Barta's rule for the spin-1/2 XXZ model on a graph of six sites and nine bonds

The bonds ⟨ij⟩ are 1–2, 1–3, 2–3, 2–4, 3–4, 3–5, 3–6, 4–6, 5–6. H = Σ J [SᵢˣSⱼˣ + SᵢʸSⱼʸ + Δ SᵢᶻSⱼᶻ], in the sector whose total Sᶻ is N below its maximum. Does Barta's rule, that E₀ ≥ min Hψ/ψ for positive ψ, apply to the lowest level E₀ of the sector named? Enclose that level.
  (a) N = 3; J = 4; Δ = 3; even under the site swap (1 5)(2 6) and odd under ↑ ↔ ↓
  (b) N = 3; J = 4; Δ = 1; even under the site swap (1 5)(2 6) and odd under ↑ ↔ ↓
  (c) N = 3; J = 4; Δ = −2; even under the site swap (1 5)(2 6) and odd under ↑ ↔ ↓

Bounds are rounded outwards (lower ones down, upper ones up). Percentages come from the rounded numbers as printed.

(a) The amplitudes (with their weights) are ψ₁ on ↓↓↓↑↑↑ (4), ψ₂ on ↓↓↑↑↓↑ (4), ψ₃ on ↓↓↑↑↑↓ (4), ψ₄ on ↓↑↓↑↓↑ (2), ψ₅ on ↓↑↓↑↑↓ (4), ψ₆ on ↓↑↑↓↓↑ (2). The weight w counts the configurations that share an amplitude, up to a sign. H is symmetric for the squared norm Σ wψ², and ⟨H⟩ = Σ wψ(Hψ)/Σ wψ². Now
  (Hψ)₁ = ψ₁ + 2ψ₂
  (Hψ)₂ = 2ψ₁ − 3ψ₂ + 2ψ₃ + 2ψ₄ + 2ψ₅ + 2ψ₆
  (Hψ)₃ = 2ψ₂ − 9ψ₃ − 2ψ₆
  (Hψ)₄ = 4ψ₂ − 3ψ₄ + 4ψ₅ + 2ψ₆
  (Hψ)₅ = 2ψ₂ + 2ψ₄ − 11ψ₅ − 2ψ₆
  (Hψ)₆ = 4ψ₂ − 4ψ₃ + 2ψ₄ − 4ψ₅ − 15ψ₆
The rule needs every off-diagonal element of H to be negative or zero. Around ψ₄ → ψ₂ → ψ₅ → ψ₄ the elements are 4, 2, 2. An odd number are positive, and changing the signs of amplitudes keeps the elements' product. So they cannot all be made negative, and the rule does not apply.

For an upper bound, ψ = (0, −2, 3, −2, 4, 11) has Hψ = (−4, 38, −53, 36, −74, −205) and ⟨H⟩ = (−304 − 636 − 144 − 1184 − 4510)/(16 + 36 + 8 + 64 + 242) = −3389/183 ≤ −18.5191. Yet (1, 3, 1, 3, 1, 1) goes to (7, 5, −5, 9, −1, −5), from which the rule would give the false E₀ ≥ −5.

Making every off-diagonal element negative can only lower E₀, as replacing ψ by |ψ| shows, and then the rule holds. That matrix maps (1, 3, 3, 3, 4, 10) to (−5, −51, −53, −57, −76, −196), so E₀ ≥ −98/5 = −19.6. Completing squares keeps the signs:
  ⟨ψ|H + 19|ψ⟩ = (4/5)(10ψ₁ + ψ₂)² + (8/5)(ψ₂ + 5ψ₃ − ψ₆)² + 2(ψ₂ + ψ₄ + 4ψ₅ − ψ₆)² + (6/5)(ψ₂ + 5ψ₄ + ψ₆)² + (1/5)(13ψ₂ + 4ψ₆)² + (123/5)ψ₂² ≥ 0,
so E₀ ≥ −19.

Hence −19 ≤ E₀ ≤ −18.5191, a gap of 14% of the trial energy's depth below the best unsymmetrized configuration (at −15). Numerically (uncertified) E₀ ≈ −18.5370, so the lower bound has 96% of the slack.

(b) Now
  (Hψ)₁ = −ψ₁ + 2ψ₂
  (Hψ)₂ = 2ψ₁ − ψ₂ + 2ψ₃ + 2ψ₄ + 2ψ₅ + 2ψ₆
  (Hψ)₃ = 2ψ₂ − 3ψ₃ − 2ψ₆
  (Hψ)₄ = 4ψ₂ − ψ₄ + 4ψ₅ + 2ψ₆
  (Hψ)₅ = 2ψ₂ + 2ψ₄ − 5ψ₅ − 2ψ₆
  (Hψ)₆ = 4ψ₂ − 4ψ₃ + 2ψ₄ − 4ψ₅ − 5ψ₆
Around ψ₄ → ψ₂ → ψ₅ → ψ₄ the elements are 4, 2, 2, so again the rule does not apply.

For an upper bound, ψ = (1, −4, 4, −3, 6, 11) has Hψ = (−9, 42, −42, 33, −66, −117) and ⟨H⟩ = (−36 − 672 − 672 − 198 − 1584 − 2574)/(4 + 64 + 64 + 18 + 144 + 242) = −717/67 ≤ −10.7014. Yet (1, 3, 1, 1, 1, 1) goes to (5, 7, 1, 17, 1, 1), from which the rule would give the false E₀ ≥ 1.

With its off-diagonal elements made negative, H maps (2, 6, 4, 7, 7, 12) to (−14, −70, −48, −83, −85, −142), so E₀ ≥ −85/7 ≥ −12.1429. Better,
  ⟨ψ|H + 11|ψ⟩ = (8/5)(5ψ₁ + ψ₂)² + 2(ψ₂ + 4ψ₃ − ψ₆)² + (8/3)(ψ₂ + ψ₄ + 3ψ₅ − ψ₆)² + (2/33)(19ψ₂ + 10ψ₄ + 11ψ₆)² + (4/341)(−17ψ₂ + 31ψ₄)² + (1312/155)ψ₂² ≥ 0,
so E₀ ≥ −11.

Hence −11 ≤ E₀ ≤ −10.7014, a gap of 5.2% of the trial energy's depth below the best unsymmetrized configuration (at −5). Numerically E₀ ≈ −10.7115, so the lower bound has 97% of the slack.

(c) Now
  (Hψ)₁ = −4ψ₁ + 2ψ₂
  (Hψ)₂ = 2ψ₁ + 2ψ₂ + 2ψ₃ + 2ψ₄ + 2ψ₅ + 2ψ₆
  (Hψ)₃ = 2ψ₂ + 6ψ₃ − 2ψ₆
  (Hψ)₄ = 4ψ₂ + 2ψ₄ + 4ψ₅ + 2ψ₆
  (Hψ)₅ = 2ψ₂ + 2ψ₄ + 4ψ₅ − 2ψ₆
  (Hψ)₆ = 4ψ₂ − 4ψ₃ + 2ψ₄ − 4ψ₅ + 10ψ₆
Around ψ₄ → ψ₂ → ψ₅ → ψ₄ the elements are 4, 2, 2, so again the rule does not apply.

For an upper bound, ψ = (11, −5, 1, 2, 1, 2) has Hψ = (−54, 24, −8, −8, −6, −4) and ⟨H⟩ = (−2376 − 480 − 32 − 32 − 24 − 16)/(484 + 100 + 4 + 8 + 4 + 8) = −185/38 ≤ −4.8684. Yet (1, 3, 1, 1, 1, 1) goes to (2, 16, 10, 20, 10, 16), from which the rule would give the false E₀ ≥ 2.

With its off-diagonal elements made negative, H maps (11, 9, 3, 9, 5, 6) to (−62, −50, −12, −50, −28, −26), so E₀ ≥ −62/11 ≥ −5.6364. Better,
  ⟨ψ|H + 5|ψ⟩ = 4(ψ₁ + 2ψ₂)² + (4/11)(2ψ₂ + 11ψ₃ − 2ψ₆)² + (2/7)(4ψ₂ + 7ψ₄ + 4ψ₅ + 2ψ₆)² + (4/385)(6ψ₂ + 55ψ₅ − 18ψ₆)² + (4/4235)(77ψ₂ + 114ψ₆)² + (9962/847)ψ₆² ≥ 0,
so E₀ ≥ −5.

Hence −5 ≤ E₀ ≤ −4.8684, a gap of 4.6% of the trial energy's depth below the best unsymmetrized configuration (at −2). Numerically E₀ ≈ −4.8813, so the lower bound has 90% of the slack.